An exciton in a spherical nanocrystal

An electron (1) and a hole (2) have the mass ratio m₂/m₁ = 7. In excitonic units, without image forces, H = −0.4375∇₁² − 0.0625∇₂² − 1/r₁₂, in the continuum ball r < 1, with ψ = 0 at its wall. Enclose E, the lowest L = 0 level.

Bounds are rounded outwards (lower ones, floors and orbital energies down, and upper ones and Ritz values up). Gaps and differences come from the printed numbers.

With T₁ and T₂ the kinetic terms, 0.4T₁ + 0.02T₂ − 1/r₁₂ is hydrogen-like with 1/μ = 0.3525, so it's at least −μ/2 ≥ −1.42. The rest, with 0.6T₁ and 0.98T₂, has independent particles. Their orbitals, bounded by local energies and named as in hydrogen, put floors under the first levels. The last column is an estimate from above, from the largest basis below.
level | orbitals | their energies | floor | Ritz value
1 | 1s 1s | 2.59, 0.60 | 1.77 | 2.95
2 | 1s 2s | 2.59, 2.41 | 3.58 | 4.91
3 | 2p 2p | 5.30, 1.23 | 5.11 | 7.90
4 | 1s 3s | 2.59, 5.44 | 6.61 | 8.21
5 | 2p 3p | 5.30, 3.65 | 7.53 | 10.66
Given a floor ρ under level 2, Temple's inequality is E ≥ ⟨H⟩ − variance/(ρ − ⟨H⟩) for ⟨H⟩ < ρ. Lehmann's method optimizes it, and can use any later floor that exceeds the previous level's Ritz value, as at levels 2 and 3.

Let x₁, x₂ and x₁₂ be the distances in units of the radius. Trial functions are (1 − x₁)(1 − x₂) times a polynomial Q in them.
Q = 1 has, in the unit ball, ⟨−½∇₁²⟩ = 5, ⟨−½∇₂²⟩ = 5 and ⟨1/x₁₂⟩ = 25/14. In H these count 0.875, 0.125 and −1 times. So ⟨H⟩ ≈ 4.375 + 0.625 − 1.786, and E ≤ 3.22. With variance 5.653, Temple subtracts 5.653/0.366: E ≥ −12.3, which is weaker than level 1's floor.
Q = 4 + x₁ − x₂ − 2x₁₂ has ⟨−½∇₁²⟩ = 50622/9875, ⟨−½∇₂²⟩ = 54648/9875 and ⟨1/x₁₂⟩ = 21463/9875. So ⟨H⟩ ≈ 4.485 + 0.692 − 2.173, and E ≤ 3.01. With variance 2.235, Temple subtracts 2.235/0.576: E ≥ −0.88, which is weaker than level 1's floor.
Q = −9 − 9x₁ − 2x₂ + 10x₁₂ + 4x₁² + 4x₁x₂ + 7x₂² + 2x₁x₁₂ − 5x₂x₁₂ − 3x₁₂² has ⟨−½∇₁²⟩ ≈ 5.11296, ⟨−½∇₂²⟩ ≈ 5.61616 and ⟨1/x₁₂⟩ ≈ 2.22642. So ⟨H⟩ ≈ 4.474 + 0.702 − 2.226, and E ≤ 2.95. With variance 0.2191, Temple subtracts 0.2191/0.63: E ≥ 2.60.

All Q up to a given degree, with gaps relative to ⟨1/r₁₂⟩ ≈ 2.22:
degree | functions | level whose floor is used | Lehmann lower | Ritz upper | relative gap | seconds, given the integrals
0 | 1 | 2 | −13 | 3.22 | 7.3 | 0.007
1 | 4 | 2 | −0.2 | 3.003 | 1.4 | 0.009
2 | 10 | 2 | 2.76 | 2.9484 | 0.085 | 0.01
3 | 20 | 3 | 2.932 | 2.94347 | 0.0052 | 0.01
4 | 35 | 3 | 2.9420 | 2.943097 | 4.9e-4 | 0.01
5 | 56 | 3 | 2.94288 | 2.9430625 | 8.2e-5 | 0.02
7 | 120 | 3 | 2.943039 | 2.9430587 | 8.9e-6 | 0.03
9 | 220 | 3 | 2.9430553 | 2.9430586 | 1.5e-6 | 0.06
The first of these printed bounds to beat the floor 1.77 is at degree 2.

At degree 5, keeping only some powers of x₁₂, with the best Ritz value standing for E:
powers | functions | Lehmann | Ritz | E − Lehmann | Ritz − E
0 only | 21 | −0.2 | 3.08 | 3.1 | 0.14
0, 2, 4 | 34 | 0.7 | 2.967 | 2.2 | 0.024
0, 1 | 36 | 2.81 | 2.9513 | 0.13 | 0.0082

The best function's kinetic energies are 4.466 and 0.7001 (uncertified). First-order theory gives π²/2 − 1.78607 ≈ 3.149, which misses a correlation energy of 0.21. As the radius varies:
radius | lower | upper
0.6 | 10.5359 | 10.5360
0.8 | 5.2776 | 5.2777
1 | 2.9430 | 2.9431
1.2 | 1.7276 | 1.7277